The saturation field of the spin-(1, ½, 1) Heisenberg chain of linked triangles

Each cell n ∈ ℤ has spins aₙ, bₙ and cₙ of lengths 1, ½ and 1 (ħ = 1), and

H = H₀ − h Sᶻ_total, with H₀ = Σₙ [aₙ·bₙ + bₙ·cₙ + aₙ·cₙ − cₙ·aₙ₊₁].

Bracket h_sat, the least h at which the polarized state is a ground state.

Upper bounds are rounded up.

The polarized state has ⟨H₀⟩ = 2 × 1/2 + 1 − 1 = 1 per cell. A magnon (one spin lowered by a step) of momentum k costs an eigenvalue of h + T, where the Hermitian matrix T has

T_aa = −0.5, T_bb = −2, T_cc = −0.5, T_ab = 0.5√2, T_ac = 1 − e^(−ik), T_bc = 0.5√2.

With u = cos k, det(h + T) = (h − 2.5)(h² − 0.5h + 2u − 2). The largest root in h is the same at every k (a flat band). Below it a magnon lowers the energy, so h_sat ≥ h₁ = 2.5.

For each spin let ν = s − Sᶻ and β = S⁺/√(2s). Then, summing the quadratic form over sites, H = const + β†(h + T)β + V, with

V = Σₙ [ν(aₙ)ν(bₙ) + ν(bₙ)ν(cₙ) + ν(aₙ)ν(cₙ) − ν(cₙ)ν(aₙ₊₁) + (h − 0.5) ν(aₙ)(ν(aₙ) − 1)/2 + (h − 0.5) ν(cₙ)(ν(cₙ) − 1)/2].

At h = 2.5, with |A|² = A†A, β†(h + T)β = Σₙ [(1/2) |a⁺ₙ + b⁺ₙ + c⁺ₙ|² + (1/2) |c⁺ₙ − a⁺ₙ₊₁|²]. Magnons attract through ν(cₙ)ν(aₙ₊₁), so h₁ might not suffice.

From above, H is the sum of the translates of

K = a₁·b₁ + b₁·c₁ + a₁·c₁ − c₁·a₂ − h[(1/2) (aᶻ₁ + aᶻ₂) + bᶻ₁ + cᶻ₁],

whose polarized state lies below all its states with 1, 2, 3 and 4 magnons beyond h ≈ 3.9111, 3.414, 2.096 and 1.482 respectively (no larger number needs more than the highest of these), so h_sat ≤ 3.912. Adding to K the best terms that cancel between translates gives 2.50001.

So 2.5 ≤ h_sat ≤ 2.50001, which is within 0.00001 of h₁. The upper bound comes from K with the best terms added, by a separate certificate that is not printed.

With coupling g on cₙ·aₙ₊₁, the cluster a₁…c₂ confirms each h₁ as h_sat to 0.00001:

g | h₁ | reached at
each of −0.25, −0.5, −1.5, −2 and −3 | 2.5 | every k